A lower bound worked in full for CCl₂⁻ with C–Cl1 at 2.3 Å, (3e, 3o)

The model geometry is C2v, with these bond lengths in Å: each C–Cl 1.89. Angle: Cl1–C–Cl2 104°. From there C–Cl1 is set to 2.3 Å, the pieces moving rigidly. H is the Coulomb Hamiltonian of 3 electrons in the 3 natural orbitals of a ²A″ CASSCF/cc-pVDZ solution, with 19 inner orbitals (15 a′, 4 a″) kept full.

Orbitals (Cs labels; main atomic weights):
1 (a′): σ*(C–Cl1); Cl1 3p 40%, C 2s 37%
2 (a″): C 2pπ
3 (a′): σ*(C–Cl1); C 2p 73%, Cl1 3p 17%

With E_pq = Σ_σ a†_pσ a_qσ, and leaving out the constant energy of the nuclei and inner orbitals, H = Σ h_pq E_pq + ½ Σ (pq|rs)(E_pq E_rs − δ_qr E_ps). The integrals below, rounded to whole millihartrees (mEh), define this finite model, whose lower bounds say nothing about the continuum. Those not related to them by permutation symmetry are zero.
h₁₁ = −1030, h₂₂ = −956, h₃₃ = −811, h₁₃ = 118
(11|11) = 414, (22|22) = 557, (33|33) = 492, (11|22) = 402, (11|33) = 425, (22|33) = 462
(12|12) = 49, (13|13) = 111, (23|23) = 24
(11|13) = −38, (12|23) = −3, (13|22) = −86, (13|33) = −65

Enclose its lowest doublet energy E by a trial state and a certificate short enough to check.

Energy bounds are rounded outwards (lower ones down, upper ones up), and floors on eigenvalues and the certificate's constant are rounded down. Gaps come from the printed energies.

The determinant Φ with occupations |210⟩ has E₀ = 2h₁₁ + h₂₂ + (11|11) + 2(11|22) − (12|12) = −1847. These orthogonal functions have its spin:
E₃₁²Φ/2, with coupling to Φ (13|13) = 111, lies −2h₁₁ + 2h₃₃ − (11|11) + (33|33) − 2(11|22) + 2(22|33) + (12|12) − (23|23) = 661 above it
On Φ and these, H − E₀ has the lower triangle [0; 111, 661]. The coefficients 1, −0.16 give E ≤ −1847 − 18.5984/1.0256 ≤ −1865.13. Full CI, which is numerically exact, gives E ≤ −1865.205, so the correlation energy E₀ − E is 18.205 mEh.

On 3 electrons, H is a sum over pairs of K = (h + h′)/2 + v, where h and h′ act on the pair's two electrons and v is their repulsion. A doublet has on average 1.5 singlet and 1.5 triplet pairs. Each costs at least K's lowest eigenvalue for its spin (the D condition). The normalized pair 11 has 2×(−1030)/2 + 414 = −616.0, and 12 has (−1030 − 956)/2 + 402 ± 49. Here are K's blocks, as rounded lower triangles, each with a floor on its eigenvalues that was proved by exact elimination.
Singlet 11, 13, 22, 33: [−616.0; 29.7, −384.5; 49.0, −4.2, −399.0; 111.0, −8.5, 24.0, −319.0] ≥ −662.4
Singlet 12, 23: [−542.0; −30.0, −397.5] ≥ −548.0
Triplet 12, 23: [−640.0; 24.0, −445.5] ≥ −643.0
Triplet 13: −606.5
So E ≥ −1.5×662.4 − 1.5×643.0 = −1958.1, a gap of 510% of the correlation energy.

Holes give the Q condition. The full shell has the Fock elements F₁₁ = −1030 + 414 + 2×402 − 49 + 2×425 − 111 = 878, F₂₂ = −956 + 557 + 2×402 − 49 + 2×462 − 24 = 1256, F₃₃ = −811 + 492 + 2×425 − 111 + 2×462 − 24 = 1320 and F₁₃ = −154, and the energy tr(h + F) = 657. Its 3 holes have −F for h and the same repulsion, and form 1.5 singlet and 1.5 triplet pairs.
Singlet 11, 13, 22, 33: [−464.0; 55.2, −563.0; 49.0, −4.2, −699.0; 111.0, 17.0, 24.0, −828.0] ≥ −859.9
Singlet 12, 23: [−616.0; −12.0, −802.0] ≥ −802.8
Triplet 12, 23: [−714.0; 6.0, −850.0] ≥ −850.3
Triplet 13: −785.0
So E ≥ 657 − 1.5×859.9 − 1.5×850.3 = −1908.3, a gap of 237%.

Subtracting squares first does better. Let γ_pq = ⟨E_pq⟩ and Γ_pq,rs = Σ_στ ⟨a†_pσ a†_qτ a_sτ a_rσ⟩ = Γ_qp,sr = Γ_rs,pq in a real state, so that ⟨H⟩ = Σ h_pq γ_pq + ½ Σ (pr|qs) Γ_pq,rs. ‖B‖² is ⟨B†B⟩ summed over any spin components, P†_pq = a†_p↑a†_q↓ + a†_q↑a†_p↓ (one term if p = q), and σ_pq = a†_p σ a_q with Pauli's matrices.
s₁ = ‖P†₁₂‖² = 2 − γ₁₁ − γ₂₂ + Γ₁₂,₁₂ + Γ₁₂,₂₁
s₂ = ‖P†₁₃ + 0.23P†₁₁ + 0.04P†₃₃‖² = 2.0545 − 1.0529γ₁₁ − 1.0016γ₃₃ − 0.54γ₁₃ + 0.02645Γ₁₁,₁₁ + Γ₁₃,₁₃ + Γ₁₃,₃₁ + 0.0008Γ₃₃,₃₃ + 0.46Γ₁₁,₁₃ + 0.0092Γ₁₁,₃₃ + 0.08Γ₁₃,₃₃
s₃ = ‖P†₁₁ + 0.46P†₂₂ + 0.17P†₃₃‖² = 1.2405 − γ₁₁ − 0.2116γ₂₂ − 0.0289γ₃₃ + 0.5Γ₁₁,₁₁ + 0.1058Γ₂₂,₂₂ + 0.01445Γ₃₃,₃₃ + 0.46Γ₁₁,₂₂ + 0.17Γ₁₁,₃₃ + 0.0782Γ₂₂,₃₃
s₄ = ‖σ₁₃ − 0.17σ₃₁ + 0.02σ₂₂‖² = 0.0867γ₁₁ + 0.0012γ₂₂ + 3γ₃₃ − 2.0578Γ₁₃,₁₃ − 1.0289Γ₁₃,₃₁ − 0.0012Γ₂₂,₂₂ + 1.02Γ₁₁,₃₃ − 0.0664Γ₁₂,₂₃ − 0.0332Γ₁₂,₃₂

In ⟨H⟩ − 25.7s₁ − 188.5s₂ − 103.1s₃ − 86.9s₄, these coefficients change:
constant: −2×25.7 − 2.0545×188.5 − 1.2405×103.1 ≥ −566.57
γ₁₁: −1030 + 25.7 + 1.0529×188.5 + 103.1 − 0.0867×86.9 ≈ −710.26
γ₂₂: −956 + 25.7 + 0.2116×103.1 − 0.0012×86.9 ≈ −908.59
γ₃₃: −811 + 1.0016×188.5 + 0.0289×103.1 − 3×86.9 ≈ −879.92
γ₁₃: 236 + 0.54×188.5 = 337.79
Γ₁₁,₁₁: 207 − 0.02645×188.5 − 0.5×103.1 ≈ 150.46
Γ₁₂,₁₂: 402 − 25.7 = 376.3
Γ₁₂,₂₁: 49 − 25.7 = 23.3
Γ₁₃,₁₃: 425 − 188.5 + 2.0578×86.9 ≈ 415.32
Γ₁₃,₃₁: 111 − 188.5 + 1.0289×86.9 ≈ 11.91
Γ₂₂,₂₂: 278.5 − 0.1058×103.1 + 0.0012×86.9 ≈ 267.7
Γ₃₃,₃₃: 246 − 0.0008×188.5 − 0.01445×103.1 ≈ 244.36
Γ₁₁,₁₃: −76 − 0.46×188.5 = −162.71
Γ₁₁,₂₂: 49 − 0.46×103.1 ≈ 1.57
Γ₁₁,₃₃: 111 − 0.0092×188.5 − 0.17×103.1 − 1.02×86.9 ≈ 3.1
Γ₁₂,₂₃: −6 + 0.0664×86.9 ≈ −0.23
Γ₁₂,₃₂: −172 + 0.0332×86.9 ≈ −169.11
Γ₁₃,₃₃: −130 − 0.08×188.5 = −145.08
Γ₂₂,₃₃: 24 − 0.0782×103.1 ≈ 15.94
Sharing each, unrounded, among its equal moments gives new integrals, and a new K.
Singlet 11, 13, 22, 33: [−409.33; 4.37, −367.86; 1.57, −4.24, −373.20; 3.10, 16.84, 15.94, −391.20] ≥ −409.95
Singlet 12, 23: [−409.83; −0.22, −408.25] ≥ −409.87
Triplet 12, 23: [−456.43; 0.00, −456.25] ≥ −456.43
Triplet 13: at least −391.68
So E ≥ −566.57 − 1.5×409.95 − 1.5×456.43 = −1866.14, a gap of 5.1%, and with the short trial state −1866.14 ≤ E ≤ −1865.13.

What each square buys, with the weights optimized afresh each time:
square | E ≥ with those up to it | E ≥ with all but it
s₁ | −1907.1 | −1887.0
s₂ | −1901.3 | −1902.8
s₃ | −1884.1 | −1888.8
s₄ | −1866.1 | −1884.1

A semidefinite program over all squares of aa, a†a† and a†a (DQG) certifies −1865.737 (a gap of 2.9%, in 0.02 s). Adding T1 and T2′, the sums of two squares of cubic operators whose three-electron terms cancel, gives −1865.206 (exact but for rounding).